A waveguide of width 3 with two bulges

x | 0 | 6 | 10 | 13 | 15 | 17 | 18 | 22 | 26 | 28
ceiling | 3 | 6 | 7 | 4 | 2 | 1 | 4 | 4 | 2 | −1
floor | 0 | 1 | 1 | 0 | −2 | −1 | −1 | −2 | −3 | −4

Two hard walls run straight between these heights, and level beyond them. Bound the eigenvalues λₙ of −∇² below the continuum.

Bounds are rounded outwards (lower ones down, upper ones up), and all levels with the potential V are rounded down. Gaps and percentages come from the printed numbers, and those over 300% keep two significant digits.

The continuum's edge is π²/9 = 1.096623. A cross-section of width w costs at least V = π²/w², so the lowest level of −f″ + Vf is a lower bound. Trial states f(x) times the local transverse ground state instead see W = V + (π²(a² + ab + b²)/3 + (a − b)²/4)/w², where a and b are the floor's and ceiling's slopes. So every level of −f″ + Wf is an upper bound (Born–Huang).

x | w | a, b | Ww²
0 to 6 | 3 to 5 | 1/6, 1/2 | 121π²/108 + 1/36 = 11.09
6 to 10 | 5 to 6 | 0, 1/4 | 49π²/48 + 1/64 = 10.09
10 to 13 | 6 to 4 | −1/3, −1 | 40π²/27 + 1/9 = 14.73
13 to 15 | 4 | −1, −1 | 2π² = 19.74
15 to 17 | 4 to 2 | 1/2, −1/2 | 13π²/12 + 1/4 = 10.94
17 to 18 | 2 to 5 | 0, 3 | 4π² + 9/4 = 41.73
18 to 22 | 5 to 6 | −1/4, 0 | 49π²/48 + 1/64 = 10.09
22 to 26 | 6 to 5 | −1/4, −1/2 | 55π²/48 + 1/64 = 11.32
26 to 28 | 5 to 3 | −1/2, −3/2 | 25π²/12 + 1/4 = 20.81

At the energy edge − κ², the solution that decays on the left starts with f′/f = κ. By Sturm, a level lies lower exactly if f has a node or ends with f′/f < −κ. In unit steps, integrate with each step's least V at κ = 0.86, and with its largest W at κ = 0.79. The integration carries unrounded values.

to x | w there | least V | f′/f | largest W | f′/f
1 | 10/3 | 0.888 | 0.757 | 1.232 | 0.857
2 | 11/3 | 0.734 | 0.653 | 0.998 | 0.754
3 | 4 | 0.617 | 0.557 | 0.825 | 0.638
4 | 13/3 | 0.526 | 0.469 | 0.693 | 0.529
5 | 14/3 | 0.453 | 0.387 | 0.590 | 0.426
6 | 5 | 0.395 | 0.307 | 0.509 | 0.325
7 | 21/4 | 0.358 | 0.236 | 0.404 | 0.191
8 | 11/2 | 0.326 | 0.165 | 0.366 | 0.067
9 | 23/4 | 0.299 | 0.090 | 0.334 | −0.073
10 | 6 | 0.274 | 0.005 | 0.305 | −0.272
11 | 16/3 | 0.274 | −0.080 | 0.518 | −0.310
12 | 14/3 | 0.347 | −0.098 | 0.677 | −0.167
13 | 4 | 0.453 | −0.006 | 0.921 | 0.262
14 | 4 | 0.617 | 0.235 | 1.234 | 0.723
15 | 4 | 0.617 | 0.390 | 1.234 | 0.844
16 | 3 | 0.617 | 0.463 | 1.216 | 0.859
17 | 2 | 1.097 | 0.772 | 2.736 | 1.464
18 | 5 | 0.395 | 0.459 | 10.432 | 3.152
19 | 21/4 | 0.358 | 0.315 | 0.404 | 0.729
20 | 11/2 | 0.326 | 0.216 | 0.366 | 0.352
21 | 23/4 | 0.299 | 0.128 | 0.334 | 0.151
22 | 6 | 0.274 | 0.038 | 0.305 | −0.023
23 | 23/4 | 0.274 | −0.046 | 0.343 | −0.163
24 | 11/2 | 0.299 | −0.111 | 0.374 | −0.318
25 | 21/4 | 0.326 | −0.160 | 0.411 | −0.563
26 | 5 | 0.358 | −0.189 | 0.453 | −1.346
27 | 4 | 0.395 | −0.186 | 1.301 | node
28 | 3 | 0.617 | 0.065 | 2.312 | –

The first ends above −0.86 with no node, so no level is below 0.3570. The second has a node, so λ₁ ≤ 0.4726. These and finer steps give these levels, where with V only the first is a bound:

step | levels with V | with W
1 | 0.3689, 0.3866, 0.5677, 0.5935, 0.7693, 0.8505, 0.9870 | 0.4678, 0.4880, 0.7843, 0.8316, 1.0544
1/4 | 0.3861, 0.4031, 0.6101, 0.6254, 0.8148, 0.9230, 1.0220 | 0.4457, 0.4660, 0.7452, 0.7788, 1.0076
1/32 | 0.3914, 0.4084, 0.6204, 0.6376, 0.8270, 0.9479, 1.0331 | 0.4405, 0.4602, 0.7350, 0.7667, 0.9947

Cutting off a lead 1.5 widths down with a Robin wall of coefficient κ leaves a tail that costs at least its threshold minus κ². So λₙ is at least the smaller of that and the cut region's n-th level, which finite elements bound by Lehmann–Goerisch. The same functions, with tails that decay at the rate κ, give upper bounds. Binding is the edge minus the upper bound.

n | κ | lower | upper | binding/edge | gap/binding
1 | 0.8146 | 0.432878 | 0.432879 | 60.5% | 0.00015%
2 | 0.8054 | 0.447782 | 0.447783 | 59.2% | 0.00015%
3 | 0.621 | 0.710870 | 0.710871 | 35.2% | 0.00026%
4 | 0.6048 | 0.730647 | 0.730650 | 33.4% | 0.00082%
5 | 0.3874 | 0.946489 | 0.946491 | 13.7% | 0.0013%
6 | 0.05068 | 1.094040 | 1.094051 | 0.23% | 0.43%

Neumann cuts at x = 0 and 28 leave level 7 at or above 1.119, so exactly six levels lie below the edge. Of the binding energies of the first six, in steps of 1/32, V gives 106%, 106%, 123%, 125%, 180% and 5800%, and W gives 99%, 98%, 94%, 90%, 68% and nothing. The stepped V also has one spurious level.